Be₂⁷⁺ at a bond length of 0.5: bounding the mean square of z from both sides by a moment bootstrap

An electron moves around two fixed nuclei on the z axis: A, of charge 4, at z = −0.25, and B, of charge 4, at z = 0.25. Its distances are a from A and b from B. E is the ground-state energy. In atomic units, without the constant Coulomb energy between A and B,
  H = −∇²/2 + V, with V = −4/a − 4/b.
Take it as known from a trial state that E ≤ −17.64214. The trial state's other means are not bounds, however. The task is to bound the mean square of z in the exact state, without a basis set.

Use the prolate spheroidal coordinates λ = 2(a + b) and μ = 2(a − b), and let p = λ² − μ², so that λ ≥ 1, −1 ≤ μ ≤ 1 and V = −32λ/p. The lowest state is unique and has no nodes, so it is a function of λ and μ that is even in μ. With Δ = ∇²,
  |∇λ|² = 16(λ² − 1)/p, |∇μ|² = 16(1 − μ²)/p, ∇λ·∇μ = 0, Δλ = 32λ/p, Δμ = −32μ/p.
The quantity to bound is the mean of O = λ²μ²/16. In the trial state, which comes from a large variational calculation, this mean is about 0.0694 (computed).

Let ψ be the lowest state, ⟨X⟩ the mean of X with weight |ψ|², and g = ∇ ln ψ. For any function f, ⟨f(H − E)⟩ = 0, which after integrating by parts reads
  ⟨f|g|²/2 + f(V − E) − Δf/4⟩ = 0.
For any vector field Y, integrating by parts gives
  ⟨Y·g + div Y/2⟩ = 0,
where div(h∇v) = ∇h·∇v + hΔv. Here Y and ∇f must stay bounded near the charges, have no jumps, and grow at most like a power, so that no boundary term is left. The bootstrap keeps a few of these identities, forgets that they come from a wave function, and allows any probability distribution of the configuration and of g that satisfies them. The bound is the most extreme mean of any allowed distribution. An identity that this distribution already satisfies can't improve it alone. One that it violates may not either, if other distributions tie with it. To prove a bound, add the identities with multipliers, so that f and Y become sums. Completing the square in g gives
  ⟨f(V − E) − Δf/4 + div Y/2 − |Y|²/(2f)⟩ ≤ 0, provided that f ≥ 0.
As f ≥ 0, this stays true with E raised to −17.64214. Call the function in these brackets U. Then if O + U ≥ C everywhere, ⟨O⟩ ≥ C, and if O − U ≤ C everywhere, ⟨O⟩ ≤ C. “Proved” means that this was verified rigorously for all configurations by Bernstein subdivision. Proved bounds are rounded outwards. Limits are for ε → 0⁺, and a vanishing probability can still add to a mean that is large there. The distributions are rounded, so they meet even the kept identities only to within about 3% of their terms.

Each round scans a list of 26 simple identities for single additions, taking each f with its matching Y. It also looks for groups, by adding all the identities up to some degree and, if they gain, dropping the least useful in turn. It sets aside additions that gain too little, are numerically doubtful, or would bring more than 6 new identities or 14 in all. Of the rest it keeps the one with the largest estimate of ln(old gap/new gap)/(n + 1), even if another has a better bound. Here n is the number of identities added, and the gap is to the trial state's mean of O. Any other additions shown are picked afterwards, and only if their bounds are worse and don't nearly tie. The tests on the distributions also come afterwards, and play no part in the choice.

First the lower bound. Start with (1) and (2):
  (1) f = 1: ⟨|g|²⟩/2 − 32⟨λ/p⟩ − E = 0.
  (2) Y = ∇λ: ⟨∇λ·g⟩ + 16⟨λ/p⟩ = 0.
These alone give nothing beyond the range of O itself (computed).

Round 1. Some of the candidate identities:
  (3) f = λ: ⟨λ|g|²⟩/2 − 8⟨λ/p⟩ − 32⟨λ²/p⟩ − E⟨λ⟩ = 0.
  (4) Y = μ²∇λ: ⟨μ²∇λ·g⟩ + 16⟨λμ²/p⟩ = 0.
  (5) Y = λμ∇μ: ⟨λμ∇μ·g⟩ + 8⟨λ/p⟩ − 24⟨λμ²/p⟩ = 0.
  (6) f = λ²: ⟨λ²|g|²⟩/2 + 8⟨1/p⟩ − 24⟨λ²/p⟩ − 32⟨λ³/p⟩ − E⟨λ²⟩ = 0.
  (7) Y = μ∇μ: ⟨μ∇μ·g⟩ + 8⟨1/p⟩ − 24⟨μ²/p⟩ = 0.
  (8) Y = λ∇λ: ⟨λ∇λ·g⟩ + 24⟨λ²/p⟩ − 8⟨1/p⟩ = 0.
Adding identities to those kept so far would give (computed):
  (3), (4), (5) and (6): ⟨O⟩ ≥ 0.049
  (7): ⟨O⟩ ≥ 0.008
  (3) and (8): no gain (meaning under about 1% of what is left to gain)
Keep (3), (4), (5) and (6). Leaving one of them out would give, for example (computed):
  (3), (4) and (6) alone: ⟨O⟩ ≥ 0.019
  (3), (4) and (5) alone: ⟨O⟩ ≥ 0.019
With f = 0.0918 − 0.011λ + 0.0015λ² and Y = (0.093 + 0.032μ²)∇λ − 0.036λμ∇μ, ⟨O⟩ ≥ 0.047 is proved.
The allowed distribution with the smallest ⟨O⟩ is about this one (computed), which no wave function has:
  probability 0.636 at λ = 1.36, μ = 0.47 (0.22 from B), with g = −1.26∇λ + 0.29∇μ
  probability 0.18 at λ = 2.8, μ = 0 (in the midplane), with g = −1.28∇λ
  probability 0.14 at λ = 1.83, μ = 1 (on the axis, 0.21 from B), with g = −1.63∇λ + 0.859∇μ
  probability 0.044 at λ = 1, μ = 0.83 (between A and B, 0.043 from B), with g = −1.4∇λ + 0.36∇μ

Round 2. Some of the candidate identities, tested on this distribution with E = −17.64214:
  (8) as above.
    Here the left side is −24.8 + 29.8 − 4.9 ≈ 0.1.
  (7) as above.
    Here the left side is 0.87 + 4.92 − 5.84 ≈ −0.05.
  (9) f = μ²: ⟨μ²|g|²⟩/2 − 8⟨1/p⟩ + 24⟨μ²/p⟩ − 32⟨λμ²/p⟩ − E⟨μ²⟩ = 0.
    Here the left side is 4.0 − 4.9 + 5.8 − 10.4 + 5.5 ≈ 0.0.
  (10) Y = μ³∇μ: ⟨μ³∇μ·g⟩ + 24⟨μ²/p⟩ − 40⟨μ⁴/p⟩ = 0.
    Here the left side is 0.29 + 5.84 − 5.83 ≈ 0.30.
  (11) f = λμ²: ⟨λμ²|g|²⟩/2 − 8⟨λ/p⟩ + 16⟨λμ²/p⟩ − 32⟨λ²μ²/p⟩ − E⟨λμ²⟩ = 0.
    Here the left side is 6.8 − 6.8 + 5.2 − 14.6 + 8.4 ≈ −1.0.
  (12) f = λμ⁴: ⟨λμ⁴|g|²⟩/2 − 48⟨λμ²/p⟩ + 72⟨λμ⁴/p⟩ − 32⟨λ²μ⁴/p⟩ − E⟨λμ⁴⟩ = 0.
    Here the left side is 5.8 − 15.5 + 14.6 − 9.7 + 5.6 ≈ 0.8.
  (13) f = μ⁴: ⟨μ⁴|g|²⟩/2 − 48⟨μ²/p⟩ + 80⟨μ⁴/p⟩ − 32⟨λμ⁴/p⟩ − E⟨μ⁴⟩ = 0.
    Here the left side is 3.2 − 11.7 + 11.7 − 6.5 + 3.4 ≈ 0.1.
Adding identities to those kept so far would give (computed):
  (8): ⟨O⟩ ≥ 0.0491
  (7), (9), (10), (11), (12) and (13): ⟨O⟩ ≥ 0.0645
  (7): ⟨O⟩ ≥ 0.0488
Keep (7), (9), (10), (11), (12) and (13). Leaving one of them out would give, for example (computed):
  (7), (9), (10), (11) and (12) alone: ⟨O⟩ ≥ 0.0624
  (7), (9), (10), (11) and (13) alone: ⟨O⟩ ≥ 0.0610
With f = 0.09151 − 0.00615λ + 0.0009λ² + 0.007μ² − 0.012λμ² − 0.006μ⁴ + 0.0033λμ⁴ and Y = (0.11126 − 0.0109μ²)∇λ + (−0.085μ + 0.017λμ + 0.007μ³)∇μ, ⟨O⟩ ≥ 0.0643 is proved.
One more round was tried, but did not end in a better proved bound.

Now the upper bound. Start with (1) and (2).
No bound is found with these alone, so the search first adds (14) and (15):
  (14) f = λ³: ⟨λ³|g|²⟩/2 + 24⟨λ/p⟩ − 48⟨λ³/p⟩ − 32⟨λ⁴/p⟩ − E⟨λ³⟩ = 0.
  (15) Y = λ³∇λ: ⟨λ³∇λ·g⟩ + 40⟨λ⁴/p⟩ − 24⟨λ²/p⟩ = 0.
With f = 0.002λ³ − 0.0017 and Y = (0.002 + 0.002λ³)∇λ, ⟨O⟩ ≤ 0.34 is proved.

Round 1. Some of the candidate identities:
  (16) Y = λ²μ∇μ: ⟨λ²μ∇μ·g⟩ + 8⟨λ²/p⟩ − 24⟨λ²μ²/p⟩ = 0.
  (17) Y = λ²∇λ: ⟨λ²∇λ·g⟩ + 32⟨λ³/p⟩ − 16⟨λ/p⟩ = 0.
Adding identities to those kept so far would give (computed):
  (4): no gain
  (3) and (8): ⟨O⟩ ≤ 0.270
  (16): ⟨O⟩ ≤ 0.126
  (17): ⟨O⟩ ≤ 0.305
  (8): ⟨O⟩ ≤ 0.291
Keep (16). With f = 0.0114 + 0.00218λ³ and Y = (0.016 + 0.003λ³)∇λ − 0.012λ²μ∇μ, ⟨O⟩ ≤ 0.129 is proved.
The allowed distribution with the largest ⟨O⟩ is left out, because once rounded it would make an addition that gains look useless.

Round 2. Some of the candidate identities:
  (18) f = λ²μ²: ⟨λ²μ²|g|²⟩/2 − 8⟨λ²/p⟩ + 8⟨μ²/p⟩ − 32⟨λ³μ²/p⟩ − E⟨λ²μ²⟩ = 0.
  (19) Y = λ²μ²∇λ: ⟨λ²μ²∇λ·g⟩ + 32⟨λ³μ²/p⟩ − 16⟨λμ²/p⟩ = 0.
Adding identities to those kept so far would give (computed):
  (18) and (19): ⟨O⟩ ≤ 0.087
  (7): ⟨O⟩ ≤ 0.125
  (17): ⟨O⟩ ≤ 0.125
  (8): ⟨O⟩ ≤ 0.126
Keep (18) and (19). Leaving one of them out would give, for example (computed):
  (19) alone: ⟨O⟩ ≤ 0.121
  (18) alone: ⟨O⟩ ≤ 0.109
With f = 0.0001 + 0.00068λ³ + 0.0045λ²μ² and Y = (0.0018 + 0.001λ³ + 0.0044λ²μ²)∇λ − 0.0044λ²μ∇μ, ⟨O⟩ ≤ 0.0879 is proved.
The allowed distribution with the largest ⟨O⟩ is about this one (computed), which no wave function has:
  probability 0.86 at λ = 1.51, μ = 0.42 (0.27 from B), with g = −1.65∇λ + 0.991∇μ
  probability 0.14 at λ = 2.77, μ = 1 (on the axis, 0.44 from B), with g = −1.16∇λ + 0.688∇μ
  probability 0.74ε at λ = 1 + ε, μ = 1 (at B), with g = −1.36∇λ + 0.833∇μ
  probability 0.44ε³ at λ = 1/ε + 1, μ = 1 (far away, on the axis, on the side of B), with g = −1.47∇λ

Round 3. Some of the candidate identities, tested on this distribution with E = −17.64214:
  (5) as above.
    Here the left side is 3.4 + 8.4 − 12.9 ≈ −1.1.
  (7) as above.
    Here the left side is 2.2 + 6.4 − 11.1 ≈ −2.5.
  (3) as above.
    Here the left side is 25.4 − 8.4 − 46.8 + 29.8 ≈ 0.0.
  (8) as above.
    Here the left side is −28.1 + 35.1 − 6.4 ≈ 0.6.
  (4) as above.
    Here the left side is −5.04 + 8.59 ≈ 3.55.
Adding identities to those kept so far would give (computed):
  (5): ⟨O⟩ ≤ 0.0804
  (7): ⟨O⟩ ≤ 0.0786
  (3) and (8): ⟨O⟩ ≤ 0.0856
  (4): ⟨O⟩ ≤ 0.0784
Keep (4). With f = 0.0046 + 0.000135λ³ + 0.006λ²μ² and Y = (0.005 + 0.006μ² + 0.0002λ³ + 0.006λ²μ²)∇λ − 0.005λ²μ∇μ, ⟨O⟩ ≤ 0.0787 is proved.
The allowed distribution with the largest ⟨O⟩ is about this one (computed), which no wave function has:
  probability 0.795 at λ = 1.49, μ = 0.41 (0.27 from B), with g = −1.22∇λ + 0.625∇μ
  probability 0.18 at λ = 1.39, μ = 1 (on the axis, 0.098 from B), with g = −1.4∇λ + 0.584∇μ
  probability 0.025 at λ = 5, μ = 1 (on the axis, 1.0 from B), with g = −1.08∇λ + 0.729∇μ
  probability 0.28ε³ at λ = 1/ε + 1, μ = 0 (far away, in the midplane), with g = −1.48∇λ

Round 4. Some of the candidate identities, tested on this distribution with E = −17.64214:
  (3) as above.
    Here the left side is 15.0 − 6.8 − 40.3 + 27.5 ≈ −4.6.
  (8) as above.
    Here the left side is −21.5 + 30.2 − 4.7 ≈ 4.0.
  (17) as above.
    Here the left side is −39.1 + 61.8 − 13.6 ≈ 9.1.
Adding identities to those kept so far would give (computed):
  (3) and (8): ⟨O⟩ ≤ 0.0744
  (8): ⟨O⟩ ≤ 0.0745
  (17): ⟨O⟩ ≤ 0.0734
Keep (17). With f = 0.00753 + 0.00047λ³ + 0.00578λ²μ² and Y = (0.0078 + 0.001λ² + 0.007μ² + 0.0006λ³ + 0.0056λ²μ²)∇λ − 0.00643λ²μ∇μ, ⟨O⟩ ≤ 0.0736 is proved.

Together, 0.0643 ≤ ⟨O⟩ ≤ 0.0736.